Periodic minorants for the fluxonium potential 4φ² + 6 cos φ

A Josephson junction shunted by an inductor, at half a flux quantum, has H = 4n² + V in units of its charging energy, with V = 4φ² + 6 cos φ. Here n = −i d/dφ, and φ runs over the whole line. Bound the two lowest levels, E₀ and E₁.

Bounds, including those on π² and E₁ − E₀, are rounded outwards (lower ones down, upper ones up). Gaps come from the printed numbers.

Replacing the cosine by −6 leaves an oscillator of frequency 8, so E₀ ≥ −2.00 and E₁ ≥ 6.00. To do better, take a whole number M, put z = cos(φ/M), and keep the first J of the positive terms in φ² = M²[2(1 − z) + (1/3)(1 − z)² + (4/45)(1 − z)³ + …], for |φ| ≤ πM. Neumann cuts at ±πM only lower the levels, so in each parity the lesser of the inner level and the least V outside is a lower bound. With M = 1, V > 33.2 outside, as π² > 9.8, and J = 1 gives V ≥ −2z + 8 inside. The inner problem's lowest even and odd states ψ have the sign of a factor G, so μₜ = ∫zᵗGψ dφ are moments of a positive measure (Handy and Bessis). Write (H − E)Gh(z) = GR, with primes for d/dz. Then ∫GRψ dφ = 0 is their recursion.
For E₀, with G = 1 and μ₀ = 1:
  R = (4z² − 4)h″ + 4zh′ + (−2z + 8 − E)h
  −2μₜ₊₁ + [4(t² + 2) − E]μₜ − 4t(t − 1)μₜ₋₂ = 0
  μ₁ = 4 − 0.5E
  μ₂ = 24 − 5E + 0.25E²
  μ₃ = 284 − 72E + 5.5E² − 0.125E³
At E = 7.542,
  h = z³ + 18z² + 147z + 316
  h′ = 3z² + 36z + 147
  h″ = 6z + 36
  R = −2z⁴ + 0.458z³ + 2.244z² − 0.674z + 0.728
R is positive for −1 < z < 1, with minimum 0.68 at z ≈ 0.149. As h > 0 too, the local energy E + R/h exceeds E, and E₀ > 7.542 (Barta).
For E₁, with G = sin(φ/2) and μ₀ = 1:
  R = (4z² − 4)h″ + (8z + 4)h′ + (−2z + 9 − E)h
  −2μₜ₊₁ + [(4t² + 4t + 9) − E]μₜ + 4tμₜ₋₁ − 4t(t − 1)μₜ₋₂ = 0
  μ₁ = 4.5 − 0.5E
  μ₂ = 40.25 − 6.5E + 0.25E²
  μ₃ = 678.125 − 129.375E + 7.375E² − 0.125E³
At E = 9.857,
  h = z³ + 24z² + 282z + 1090
  h′ = 3z² + 48z + 282
  h″ = 6z + 48
  R = −2z⁴ − 0.857z³ + 3.432z² + 2.326z + 1.87
R is positive for −1 < z < 1, with minimum 1.5 at z ≈ −0.342. Also h > 0, so E₁ > 9.857.

The table has the best bounds found for other M and J too, each with an exactly checked h. Diagonalization guides the choice of M, E and the highest moment, and the times leave out the lower orders run first. The gap is from E₀'s lower bound to its best upper bound, which is given below, relative to E₁ − E₀ ≈ 5.46.

M | J | highest moment in either parity | E₀ ≥ | E₁ ≥ | gap | seconds
1 | 1 | 4 | 7.544 | 9.858 | 0.17 | 0.1
1 | 2 | 8 | 8.19 | 12.2 | 0.047 | 0.2
2 | 1 | 8 | 8.31 | 13.33 | 0.025 | 0.2
2 | 3 | 12 | 8.4449 | 13.898 | 3.9×10⁻⁴ | 0.2
3 | 4 | 20 | 8.447023 | 13.91169 | 4.2×10⁻⁶ | 0.4
4 | 8 | 24 | 8.44704531 | 13.9118438 | 6.6×10⁻⁸ | 0.9

For M = 2 and J = 3 the potential is (−64z³ + 972z² − 2112z + 1474)/45. Moments up to z⁴, z⁸ and z¹² give E₀ ≥ 6.4, 8.435 and 8.4449.

From above, a Gaussian of variance v, and φ times it, have the energies
  1/v + 4v + 6 exp(−0.5v)
  3/v + 12v + 6(1 − v) exp(−0.5v)

oscillator states of each parity | v | E₀ ≤ | E₁ ≤
1 | 0.8 | 8.472 | 14.16
4 | 0.5 | 8.44704584 | 13.9118502
12 | 0.5 | 8.44704567 | 13.9118455
45 | 0.2 | 8.44704567 | 13.9118455

So the best bounds put the transition energy E₁ − E₀ in [5.46479813, 5.46480019].